The hyperfine ground state of a metal ion with 12 nuclei

A spin 1, S₁, has H = Σ A S₁·I (model values, MHz) with 1 × ¹H (I = 1/2, A = 12), 6 × ¹⁹F (I = 1/2, A = 4), 4 × ¹⁴N (I = 1, A = 2) and 1 × ⁵¹V (I = 7/2, A = −50). Bound the lowest energy E₀.

Bounds are rounded outwards (lower ones down, upper ones up), term by term in the sums for δ. Errors come from the printed bounds.

E₀ is at least the sum of the minima of H's parts, and for spins a ≤ b a dot product lies between −a(b+1) and ab. Nucleus by nucleus, E₀ ≥ −12×(1/2)×(1 + 1) − 6×4×(1/2)×(1 + 1) − 4×2×1×(1 + 1) − 50×1×(7/2) = −227.

Call the groups' total spins S₂ to S₅. A star of bonds has no sign problem, so by Perron–Frobenius the ground state has each at its largest size, K = 1/2 for S₂, 6×1/2 = 3 for S₃, 4×1 = 4 for S₄ and 7/2 for S₅. Lieb–Mattis gives its total spin, S = |1/2 + 3 + 4 − 7/2 − 1| = 3. The collinear state gives E₀ ≤ −1×(12×1/2 + 4×3 + 2×4 + 50×7/2) = −201, and group by group E₀ ≥ −12×(1/2)×(1 + 1) − 4×1×(3 + 1) − 2×1×(4 + 1) − 50×1×(7/2) = −213.

Slice the couplings into nested layers, each with one coupling to a sum of spins S(…):
  8 S₁·S₂ ≥ −8×(1/2)×(1 + 1) = −8
  2 S₁·S(2,3) ≥ −2×1×(7/2 + 1) = −9
  2 S₁·S(2,3,4) ≥ −2×1×(15/2 + 1) = −17
  −50 S₁·S₅ ≥ −50×1×(7/2) = −175
So E₀ ≥ −209.

The negative couplings give at least −175, and the positive ones can be treated better. Split S₁ into 2 spins 1/2, and minimize each alone. For spin 1/2 and A > 0 the ground state has every group up and the central spin down, mixed with single flip-flops. Its energy is −ΣAK/2 − δ, where the secular equation reads δ = Σ A²K/(2ΣAK + 2δ − A). Here 2ΣAK = 52 and A²K = 12²×1/2 = 72, 4²×3 = 48, 2²×4 = 16. The right side falls with δ, so upper and lower bounds alternate, starting from half the largest A:
  δ ≤ 6 gives δ ≥ 72/52 + 48/60 + 16/62 ≥ 1.384 + 0.8 + 0.258 = 2.442
  δ ≥ 2.442 gives δ ≤ 72/44.884 + 48/52.884 + 16/54.884 ≤ 1.605 + 0.908 + 0.292 = 2.805
  δ ≤ 2.805 gives δ ≥ 72/45.61 + 48/53.61 + 16/55.61 ≥ 1.5786 + 0.8953 + 0.2877 = 2.7616
  δ ≥ 2.7616 gives δ ≤ 72/45.5232 + 48/53.5232 + 16/55.5232 ≤ 1.5817 + 0.8969 + 0.2882 = 2.7668
So E₀ ≥ −175 − 2×(52/4 + 2.7668) = −206.5336.

From above, couple spins of sizes a and b to c (a ⊗ b → c), step by step. In a coupled state Sᵢ acts as gᵢS(X) (projection theorem), with g = 1 at first. Joining X to Y adds the energy G times the product S(X)·S(Y), where G = Σ A gᵢgⱼ over the bonds between them:
  Align S(1,5) to 9/2: g = 2/9 for spin 1 and 7/9 for spin 7/2, inner bonds −50×3.5 = −175.
  Align S(3,4) to 7: g = 3/7 for spin 3 and 4/7 for spin 4.
  S(1,5) with S₂, 9/2 ⊗ 1/2 → 4: product (20 − 24.75 − 0.75)/2 = −2.75, G = 12×(2/9) = 8/3, energy −22/3; g scales by (24.75 − 2.75)/20 = 11/10 and −1/10.
  S(1,2,5) with S(3,4), 4 ⊗ 7 → 3: product (12 − 20 − 56)/2 = −32, G = 4×(11/45)×(3/7) + 2×(11/45)×(4/7) = 44/63, energy −1408/63.
So E₀ ≤ −175 − 22/3 − 1408/63 = −12895/63, with S = 3.

Diagonalizing 225 states certifies −205.012 ≤ E₀ ≤ −205.011 MHz. Measured from the upper end, and relative to the 4.011 that it gains below the collinear state, the errors are 548% for nuclei, 199% for groups, 99.5% for layers, 38% for δ and 8.2% for the coupled state. At total Sᶻ = 3, ⟨Sᶻ⟩ ≈ −0.726 for S₁, 0.342 for S₂, 2.386 for S₃, 3.558 for S₄ and −2.560 for S₅.